Klein–Gordon levels of a spinless particle in a Coulomb potential with a Gaussian well, from both sides

In the continuum in three dimensions (ħ = c = 1, unit mass), (E − V)²ψ = (1 − ∇²)ψ with V = −1.2/r − 0.3e^(−0.5r²). The less singular solution is taken at r = 0. Bound the lowest positive E for ℓ = 1, ℓ = 2 and ℓ = 3. Errors are relative to the binding energy 1 − E.

Bounds are rounded outwards (lower ones down, upper ones up). Errors come from the printed numbers.

In each sector, and for any φ(r), completing a square gives 1 − ∇² ≥ M = 1 + φ′ + (2ℓ + 2)φ/r − φ². A solution needs (E − V)² ≥ M somewhere, and V ≤ 0, so E ≥ inf L with L = V + √M. From above, a trial energy E < 1 is at or above the level once ⟨(E − V)²⟩ ≥ 1 + ⟨p²⟩ in some state, so any reduced radial function u gives E ≤ ⟨V⟩ + √(1 + ⟨p²⟩ − ⟨V²⟩ + ⟨V⟩²). From a simple start, and with coefficients from convex optimization, each step adds the term that does best and can be rounded and proved in interval arithmetic, with near ties going to the shorter formula. A few of the others, picked by rank, are compared with it, using unrounded and uncertified optima. The tables give L at a few radii, the lower bound's error, and the time to round and prove it. Errors are measured from the middle of a validated node count's interval.

Take ℓ = 1.
1. With φ = 0.8/r + 0.78, M = 1.76/r² + 1.872/r + 0.3916 and L ≥ 0.621, tightest at r ≈ 0.89 and ∞.
2. Adding r/(1 + r²) removes 79% of the error. That gain would be 98% as large with r e^(−r) and 43% with r/√(0.04 + r²). With φ = 0.61/r + 0.73 + 0.48r/(1 + r²), M = 1.4579/r² + 2.0294/r + 0.4671 + 1.8144/(1 + r²) − 0.7008r/(1 + r²) − 1.1904r²/(1 + r²)² and L ≥ 0.665, tightest at r ≈ 1.3 and 6.2.
3. Adding r/(4 + r²) removes 68% of the error. That gain would be 94% as large with r e^(−2r) and 10% with 1/(0.05 + r). With φ = 0.68/r + 0.54 + 0.352r/(1 + r²) + 0.826r/(4 + r²), M = 1.5776/r² + 1.4256/r + 0.7084 + 1.28128/(1 + r²) − 0.38016r/(1 + r²) + 3.00664/(4 + r²) − 0.89208r/(4 + r²) − 0.827904r²/(1 + r²)² − 0.581504r²/((1 + r²)(4 + r²)) − 2.334276r²/(4 + r²)² and L ≥ 0.673, tightest at r ≈ 0.39, 1.2 and 3.2.
4. Adding r e^(−r) removes 64% of the error. That gain would be 57% as large with r/(25 + r²) and 28% with 1/√r. With φ = 0.613/r + 0.736 − 0.23r/(1 + r²) + 0.38r/(4 + r²) + 0.6618r e^(−r), φ′ + 4φ/r = 1.839/r² + 2.944/r − 0.23(5 + 3r²)/(1 + r²)² + 0.38(20 + 3r²)/(4 + r²)² + 0.6618(5 − r)e^(−r) and L ≥ 0.6754, tightest at r ≈ 1.1 and 2.7.
A node count gives 0.676735 < E < 0.676736.
step | L(0.2) | L(0.76) | L(1.5) | L(2.8) | L(5) | error | time
1 | 1.037 | 0.626 | 0.659 | 0.699 | 0.675 | 17% | 40 ms
2 | 0.679 | 0.686 | 0.668 | 0.680 | 0.667 | 3.6% | 0.1 s
3 | 0.7126 | 0.6763 | 0.6744 | 0.6741 | 0.6892 | 1.2% | 0.2 s
4 | 0.6766 | 0.6759 | 0.6760 | 0.6755 | 0.6896 | 0.41% | 0.3 s
u = r² e^(−1.3r) has ⟨p²⟩ = 1.69, ⟨V⟩ ≈ −0.8602 and ⟨V²⟩ ≈ 1.0078, so the root is about 1.5563 and E ≤ 0.697 (6.3%). u = r^1.37 e^(−0.896r) has ⟨p²⟩ ≈ 1.808508, ⟨V⟩ ≈ −0.861922 and ⟨V²⟩ ≈ 1.182334, so the root is about 1.539183 and E ≤ 0.67727 (0.17%). The Schrödinger level, near 0.8050 with its rest mass, is too high by about 40%.

Take ℓ = 2.
1. With φ = 0.62/r + 0.38, M = 2.7156/r² + 1.8088/r + 0.8556 and L ≥ 0.9099, tightest at r ≈ 1.4 and 6.8.
2. Adding e^(−r) removes 85% of the error. That gain would be 85% as large with r e^(−0.5r). With φ = 0.38/r + 0.407 + 0.762e^(−r), M = 1.7556/r² + 2.13268/r + 0.834351 + 3.99288e^(−r)/r − 1.382268e^(−r) − 0.580644e^(−2r) and L ≥ 0.91201, tightest at r ≈ 1.8, 4.9 and 11.
A node count gives 0.9123829 < E < 0.9123830.
step | L(2) | L(4.4) | L(7) | L(11) | L(20) | error | time
1 | 0.9211 | 0.9134 | 0.9100 | 0.9119 | 0.9161 | 2.8% | 50 ms
2 | 0.91249 | 0.91208 | 0.91213 | 0.91205 | 0.91230 | 0.43% | 0.1 s
u = r³ e^(−0.46r) has ⟨p²⟩ = 0.2116, ⟨V⟩ ≈ −0.184505 and ⟨V²⟩ ≈ 0.041272, so the root is about 1.097438 and E ≤ 0.91294 (0.64%). u = r^(5/2) e^(−0.39r) has ⟨p²⟩ = 0.220545, ⟨V⟩ ≈ −0.1880262 and ⟨V²⟩ ≈ 0.0449603, so the root is about 1.1004265 and E ≤ 0.912401 (0.021%).

Take ℓ = 3.
1. With φ = 0.38/r + 0.292, M = 2.5156/r² + 2.11408/r + 0.914736 and L ≥ 0.95279, tightest at r ≈ 12.
2. Adding r e^(−2r) removes 94% of the error. That gain would be 99% as large with r/(0.25 + r²). With φ = 0.223/r + 0.30144 + 2.6r e^(−2r), M = 1.511271/r² + 2.27707776/r + 0.9091339264 + 22.2404e^(−2r) − 6.767488r e^(−2r) − 6.76r²e^(−4r) and L ≥ 0.953271, tightest at r ≈ 13.
3. Adding r/√(100 + r²) removes 88% of the error. That gain would be 96% as large with r/(0.25 + r²). With φ = 0.2425/r + 0.29397 + 2.2r e^(−2r) + 0.00732r/√(100 + r²), φ′ + 8φ/r = 1.6975/r² + 2.35176/r + 2.2(9 − 2r)e^(−2r) + 0.02928(225 + 2r²)/(100 + r²)^(3/2) and L ≥ 0.953296, tightest at r ≈ 4.0, 9.0 and 17.
A node count gives 0.953299283 < E < 0.953299284.
step | L(5) | L(9.2) | L(13) | L(19) | L(30) | error | time
1 | 0.95924 | 0.95319 | 0.95280 | 0.95319 | 0.95398 | 1.1% | 50 ms
2 | 0.953512 | 0.953307 | 0.953272 | 0.953290 | 0.953336 | 0.061% | 0.1 s
3 | 0.9533259 | 0.9532960 | 0.9532976 | 0.9532965 | 0.9533144 | 0.0070% | 0.3 s
u = r⁴ e^(−0.32r) has ⟨p²⟩ = 64/625 = 0.1024, ⟨V⟩ ≈ −0.0960030 and ⟨V²⟩ ≈ 0.0105356, so the root is about 1.0493241 and E ≤ 0.953322 (0.049%). u = r^3.79 e^(−0.302r) has ⟨p²⟩ ≈ 0.101633605, ⟨V⟩ ≈ −0.095624045 and ⟨V²⟩ ≈ 0.010536845, so the root is about 1.048923600 and E ≤ 0.95329956 (0.00059%).

Without the node counts, the best bounds above put the steps from one of these levels to the next between 0.2347 and 0.2371, and between 0.04089 and 0.04129.